Closed-walk bounds for the Γ-matrix Kitaev model on a bond-depleted simple cubic lattice, K = (3, 1, 3)

Spins 3/2, each with five anticommuting Hermitian matrices Γ that square to 1, sit on an infinite simple cubic lattice with 4/9 of its bonds removed. Its 3D cell has three sites (A, B1, B2), and A(1,0,0) is A shifted by (1,0,0) cells. Each cell's five bonds form three symmetry classes:
class 1, K₁ = 3: A–A(1,0,0) (making chains)
class 2, K₂ = 1: B1–B2, B1–B2(0,1,0) (making chains)
class 3, K₃ = 3: A–B1, A–B2(0,0,−1) (making three-site paths)
A site uses a different Γ for each of its bonds in H = Σ K ΓᵢΓⱼ. Bound the ground-state energy per site, e, without assuming a flux sector.

Bounds are rounded outwards (lower ones down, upper ones up). Gaps come from the printed bounds.

Kitaev's mapping turns H into free Majorana fermions with conserved bond signs uᵢⱼ = −uⱼᵢ = ±1. For the best signs, e = −⟨|ε|⟩/2, averaged over the eigenvalues ε of Mᵢⱼ = iKuᵢⱼ. Row sums show |ε| ≤ 12. The moments μₙ = ⟨εⁿ⟩ count closed walks, and odd loops cancel against their reverses. Let w₁, w₂, w₃, w₄, w₅ be the mean product of iu around these loops, from −1 (π flux) to 1:
w₁: A–B1–B2–A(0,0,1)–A(1,0,1)–B2(1,0,0)–B1(1,0,0)–A(1,0,0), two octagons a cell
w₂: A–B1–B2(0,1,0)–B1(0,1,0)–A(0,1,0)–B2(0,1,−1)–B1(0,0,−1)–B2(0,0,−1), one octagon a cell
w₃: A–B1–B2–A(0,0,1)–A(1,0,1)–A(2,0,1)–B2(2,0,0)–B1(2,0,0)–A(2,0,0)–A(1,0,0), two decagons a cell
w₄: A–B1–B2(0,1,0)–B1(0,1,0)–A(0,1,0)–A(1,1,0)–B1(1,1,0)–B2(1,1,0)–B1(1,0,0)–A(1,0,0), two decagons a cell
w₅: A–A(1,0,0)–B1(1,0,0)–B2(1,1,0)–B1(1,1,0)–A(1,1,0)–A(0,1,0)–B2(0,1,−1)–B1(0,0,−1)–B2(0,0,−1), two decagons a cell
With ΣK² = 36 at A and 11 at B1,
  μ₂ = 58/3
  μ₄ = 862
  μ₆ = 140656/3
  μ₈ = 8252546/3 + 7776w₁ + 432w₂
  μ₁₀ = 167633436 + 1283040w₁ + 52920w₂ + 87480w₃ + 9720w₄ + 9720w₅
  μ₁₂ = 10451076160 + 144470304w₁ + 5051160w₂ + 19525536w₃ + 1772928w₄ + 1772928w₅ + 1586952v
where −1 ≤ v ≤ 1 averages the 17 further loops a cell that 12 steps can trace.

Cauchy–Schwarz gives e ≥ −√μ₂/2 ≥ −2.1985. An even polynomial that touches t = |ε| from above at 5/2 and 15/2 uses more:
  2671875 + 587500t² − 9200t⁴ + 64t⁶ − 2400000t = (2t − 5)²(2t − 15)²(475 + 80t + 4t²) ≥ 0.
Averaging gives 2400000⟨|ε|⟩ ≤ 27301409/3 for any flux. So e ≥ −27301409/14400000 > −1.8960.

For a trial sector, take u = 1 along each bond as listed, but −1 on A–A(1,0,0) and B1–B2, repeated by (1,0,0), (0,1,2) and (0,1,0). Then w₁ = −1, w₂ = −1, w₃ = 1, w₄ = 1 and w₅ = −1, and this sector has μ₄ = 862 and μ₆ = 140656/3. Hölder's inequality gives e ≤ −√(μ₂³/μ₄)/2 ≤ −1.4476, and polynomials under |ε| of degree 8, 12, 16 and 32 give −1.6470, −1.7121, −1.7339 and −1.7852. An uncertified band sum is −1.7965.

Any even polynomial above |ε| on [0, 12] bounds e from below once every loop is given its worst flux. A linear program picks one of each degree, and Sturm's theorem checks it. The last two columns describe the uncertified optimum, and like the gap they use the loop relations.
degree | loop types | e ≥ | with loop relations | relative gap to −1.7852 | touches at t | w₁, w₂, w₃, w₄
2 | 0 | −2.1985 | −2.1985 | 23% | 4.4 | –
4 | 0 | −2.0862 | −2.0862 | 17% | 3.9, 12.0 | –
6 | 0 | −1.8959 | −1.8959 | 6.2% | 2.4, 7.5 | –
8 | 2 | −1.8836 | −1.8836 | 5.5% | 2.3, 7.3, 12.0 | −1, −1
10 | 5 | −1.8435 | −1.8432 | 3.2% | 1.8, 5.4, 7.9 | −1, −1, 1, 1
12 | 12 | −1.8394 | −1.8390 | 3.0% | 1.8, 5.2, 7.9, 12.0 | −1, −1, 1, 1
14 | 35 | −1.8226 | −1.8192 | 1.9% | 1.4, 4.0, 6.7, 8.1 | −1, −1, 1, 1
16 | 115 | −1.8206 | −1.8167 | 1.8% | 1.3, 3.9, 6.6, 8.1, 12.0 | −1, −1, 1, 1
Loops of types 2 and 4 merge into one of type 5, whose sign is their product. That relation requires −w₂ + w₄ + w₅ ≤ 1. Without the relations, the optimum at degree 10 has w₂ = −1, w₄ = 1 and w₅ = 1, which makes the left side 3.

The best lower bound is the table's entry for degree 16 with loop relations, from a separate polynomial that isn't printed. So −1.8167 ≤ e ≤ −1.7852. The 0.0315 between the bounds is too wide for this energy argument to fix the sign of w₁, w₂ or w₃. Only w₁, w₂ and w₃ were tested in this way.